Quenched free energy of a disordered hard-core gas on a chain

No two neighbouring sites of an infinite chain may both be occupied. A step adds a site, with weight u if occupied or v if empty. Steps are independently of type A with (u, v) = (3, 1) or B with (u, v) = (4, 2), equally likely. Bound γ = lim ⟨ln Z⟩/N = −βf per step.

Bounds are rounded outwards (lower ones down, upper ones up), and the gaps between them come from the printed numbers.

The state is the last site, empty or occupied. From the old state (row) to the new (column), the transfer matrices are A = [1 3; 1 0] and B = [2 4; 2 0].

By Jensen, averaging Z itself bounds γ from above: (1/2)A + (1/2)B = [3 7; 3 0]/2 has the characteristic polynomial 4λ² − 6λ − 21 and top eigenvalue (3 + √93)/4 ≈ 3.1609, so γ ≤ 1.1509. Multiplying each type's matrix by some c > 0 only adds ⟨ln c⟩ to γ, but can improve this annealed bound (Morita). Annealing shifts the types' frequencies to 0.366 and 0.634, and c = (5, 3) counters that. It gives [11 27; 11 0]/2, with eigenvalue (11 + √1309)/4 ≈ 11.7950, and subtracting (1/2) ln 5 + (1/2) ln 3 leaves γ ≤ 1.1137. Such weights on runs of 2, 3 and 4 steps give 1.1134269, 1.1134235 and 1.1134226. From below, ln Z is convex in the entries' logarithms, so each entry may be replaced by its geometric mean: [1.4142 3.4641; 1.4142 0] has eigenvalue 3.0307, and γ ≥ 1.1087.

End the product of matrices with the column e = (2, 1), which doesn't change γ. A step M after the k steps W multiplies Z by a weighted mean of the ratios of WMe's components to We's, whatever came earlier. So the mean logarithms of the least and greatest ratio bound γ.
k = 0: Ae = (5, 2): 2 to 5/2; Be = (8, 4): 4. So (1/2) ln 2 + (1/2) ln 4 ≤ γ ≤ (1/2) ln(5/2) + (1/2) ln 4, or 1.039 ≤ γ ≤ 1.152.
k = 1: AAe = (11, 5): 11/5 to 5/2; ABe = (20, 8): 4; BAe = (18, 10): 9/4 to 5/2; BBe = (32, 16): 4. So (1/4) ln(11/5) + (1/2) ln 4 + (1/4) ln(9/4) ≤ γ ≤ (1/2) ln(5/2) + (1/2) ln 4, or 1.092 ≤ γ ≤ 1.152.
k = 2: AAAe = (26, 11): 11/5 to 26/11; AABe = (44, 20): 4; ABAe = (48, 18): 9/4 to 12/5; ABBe = (80, 32): 4; BAAe = (42, 22): 11/5 to 7/3; BABe = (72, 40): 4; BBAe = (76, 36): 9/4 to 19/8; BBBe = (128, 64): 4. So 1.092 ≤ γ ≤ 1.125.
k = 3: AAAAe = (59, 26): 59/26 to 26/11; AAABe = (104, 44): 4; AABAe = (102, 48): 51/22 to 12/5; AABBe = (176, 80): 4; ABAAe = (108, 42): 9/4 to 7/3; ABABe = (192, 72): 4; ABBAe = (184, 76): 23/10 to 19/8; ABBBe = (320, 128): 4; BAAAe = (96, 52): 16/7 to 26/11; BAABe = (168, 88): 4; BABAe = (168, 96): 7/3 to 12/5; BABBe = (288, 160): 4; BBAAe = (172, 84): 43/19 to 7/3; BBABe = (304, 144): 4; BBBAe = (296, 152): 37/16 to 19/8; BBBBe = (512, 256): 4. So 1.107 ≤ γ ≤ 1.125.

Gaps are relative to the plain annealed bound's excess over the last row's midpoint, 0.0375.
k | sequences | γ ≥ | γ ≤ | gap | time
3 | 16 | 1.107 | 1.125 | 48% | <0.01 s
4 | 32 | 1.1077 | 1.1165 | 23% | <0.01 s
5 | 64 | 1.1118 | 1.1165 | 13% | <0.01 s
6 | 128 | 1.1118 | 1.1143 | 6.7% | <0.01 s
7 | 256 | 1.1129 | 1.1143 | 3.7% | <0.01 s
8 | 512 | 1.11297 | 1.11366 | 1.8% | <0.01 s
10 | 2,048 | 1.11329 | 1.11349 | 0.53% | 0.01 s
12 | 8,192 | 1.113386 | 1.113441 | 0.15% | 0.04 s
14 | 32,768 | 1.113412 | 1.113428 | 0.043% | 0.2 s
16 | 131,072 | 1.1134193 | 1.1134237 | 0.012% | 0.6 s
18 | 524,288 | 1.1134213 | 1.1134226 | 0.0035% | 3 s

The periodic chain AB = [8 4; 2 4] grows at 1.1238 per step, above γ. Long pure stretches, with eigenvalues (1 + √13)/2 and 4, give 1.1102, below γ.